The order of the low levels of LiHeH₂⁵⁺ (75° rhombus, R = 1.25 bohr)

Two electrons move in the continuum around fixed nuclei: H(1), Li, H(2) and He go round a rhombus of side R, whose angle at H(1) is 75°, where R = 1.25. In atomic units Ĥ = h₁ + h₂ + 1/r₁₂, with h = −∇²/2 − 1/r_H(1) − 3/r_Li − 1/r_H(2) − 2/r_He. Energies omit the nuclear repulsion, 2·2/1.25 + 2·3/1.25 + 6/1.5219 + 1/1.9834 ≈ 12.447. The point group is C2v, with H(1) at (0, 0.99, −0.11), Li at (0, 0, 0.65), H(2) at (0, −0.99, −0.11) and He at (0, 0, −0.87). Levels are numbered 1¹A₁, 2¹A₁, … in each sector. How much of their order can be proved?

Bounds are rounded outwards (lower ones down, upper ones up). Gaps come from the printed numbers.

The states of h below −1.85 are counted by the eigenvalues above 1 of its Birman–Schwinger kernel. Expanding that in 1540 Sturmians, with a bound on the rest, shows that eigenvalue number 14 is at most 0.969, so there are only 13: 6×a₁ + 3×b₂ + 3×b₁ + a₂. Gaussian orbitals |i⟩ approximate those, and 3×a₁ + b₂ + 2×b₁ more allow for correlation. Bounds on their residuals prove h ≥ Σ eᵢ|i⟩⟨i| − 1.85(1 − P), where P projects on all 19. These are the main ones used below, with their radius about the centre of charge, their mean inverse distance from each kind of centre (which shows where they sit) and their e:

orbital | √⟨r²⟩ | ⟨1/r_H(1)⟩ | ⟨1/r_Li⟩ | ⟨1/r_He⟩ | e
1a₁ | 0.810 | 0.85 | 2.86 | 0.74 | −7.513
2a₁ | 1.03 | 0.86 | 0.99 | 1.97 | −5.528
1b₂ | 1.24 | 1.12 | 0.88 | 0.78 | −4.255
1b₁ | 1.32 | 0.71 | 0.90 | 0.73 | −3.642
3a₁ | 1.4 | 0.96 | 0.93 | 1.08 | −3.396
4a₁ | 1.8 | 0.60 | 0.88 | 0.62 | −3.044
2b₂ | 1.7 | 0.69 | 0.74 | 0.69 | −2.686

Without repulsion a configuration has its bare energy, the sum of its e. A state with an electron outside P is only known to lie above −7.513 − 1.85 = −9.363, a ceiling on every bound from these orbitals. Bazley's projection restores part of the repulsion: by Cauchy–Schwarz, 1/r₁₂ is at least the operator that is (Q r₁₂ Q)⁻¹ on a set Q of configurations and 0 elsewhere, so that replacement lowers every level. Here Q holds all 361 products, and the true Ĥ in the same space gives upper bounds (22 s). Each gap is relative to the level's distance below the one-electron ion at −7.511.

level | leading configuration (uncertified) | its bare energy | lower | upper | gap
1¹A₁ | (1a₁)² 92% | −7.513 − 7.513 = −15.026 | −13.563 | −13.433 | 2.2%
1³A₁ | 1a₁ 2a₁ over 99% | −7.513 − 5.528 = −13.041 | −12.333 | −12.312 | 0.44%
2¹A₁ | 1a₁ 2a₁ 91% | −7.513 − 5.528 = −13.041 | −12.101 | −12.006 | 2.1%
1³B₂ | 1a₁ 1b₂ 99% | −7.513 − 4.255 = −11.768 | −11.026 | −10.990 | 1.0%
1¹B₂ | 1a₁ 1b₂ 97% | −7.513 − 4.255 = −11.768 | −10.938 | −10.862 | 2.3%
1³B₁ | 1a₁ 1b₁ 97% | −7.513 − 3.642 = −11.155 | −10.412 | −10.390 | 0.76%
1¹B₁ | 1a₁ 1b₁ 94% | −7.513 − 3.642 = −11.155 | −10.330 | −10.286 | 1.6%
2³A₁ | 1a₁ 3a₁ 97% | −7.513 − 3.396 = −10.909 | −10.235 | −10.186 | 1.8%
3¹A₁ | 1a₁ 3a₁ 76% | −7.513 − 3.396 = −10.909 | −10.181 | −10.091 | 3.5%
4¹A₁ | (2a₁)² 76% | −5.528 − 5.528 = −11.056 | −9.976 | −9.837 | 6.0%
3³A₁ | 1a₁ 4a₁ 94% | −7.513 − 3.044 = −10.557 | −9.892 | −9.849 | 1.8%
5¹A₁ | 1a₁ 4a₁ 80% | −7.513 − 3.044 = −10.557 | −9.816 | −9.721 | 4.3%
2³B₂ | 1a₁ 2b₂ 98% | −7.513 − 2.686 = −10.199 | −9.583 | −9.536 | 2.3%
2¹B₂ | 1a₁ 2b₂ 93% | −7.513 − 2.686 = −10.199 | −9.555 | −9.486 | 3.5%

The same calculation puts every other level at −9.479 or above, so exactly 8·1 + 6·3 = 26 states lie lower, counting each level's spin and spatial degeneracy. The proved order is 1¹A₁ < 1³A₁ < 2¹A₁ < 1³B₂ < 1¹B₂ < 1³B₁ < 1¹B₁ < 2³A₁ < 3¹A₁ < {4¹A₁, 3³A₁} < 5¹A₁ < {2³B₂, 2¹B₂}, with overlapping enclosures in braces. Repulsion puts 3¹A₁ below 4¹A₁, although 1a₁ 3a₁ starts 0.147 above (2a₁)².

Separate Temple–Lehmann bounds with correlated Gaussians narrow 1¹A₁ to [−13.4443625, −13.4442868], 1³A₁ to [−12.3145242, −12.3144686], 2¹A₁ to [−12.01746, −12.01712] and 1³B₂ to [−10.994667, −10.994519].

Where one configuration makes up at least half of both a triplet and a singlet of the same symmetry, the best of these enclosures test Hund's rule. The means are those of the pure configuration in each spin:

configuration | levels | ⟨r₁₂⟩ | ⟨1/r₁₂⟩ | singlet − triplet | lower level
1a₁ 2a₁ | 1³A₁, 2¹A₁ | 1.51, 1.33 | 0.739, 1.03 | [0.2970086, 0.2974042] | triplet
1a₁ 1b₂ | 1³B₂, 1¹B₂ | 1.44, 1.30 | 0.798, 0.965 | [0.056519, 0.132667] | triplet
1a₁ 1b₁ | 1³B₁, 1¹B₁ | 1.47, 1.34 | 0.799, 0.957 | [0.060, 0.126] | triplet
1a₁ 3a₁ | 2³A₁, 3¹A₁ | 1.58, 1.54 | 0.734, 0.888 | [0.005, 0.144] | triplet
1a₁ 4a₁ | 3³A₁, 5¹A₁ | 1.66, 1.58 | 0.736, 0.897 | [0.033, 0.171] | triplet
1a₁ 2b₂ | 2³B₂, 2¹B₂ | 1.77, 1.74 | 0.678, 0.755 | [−0.019, 0.097] | undecided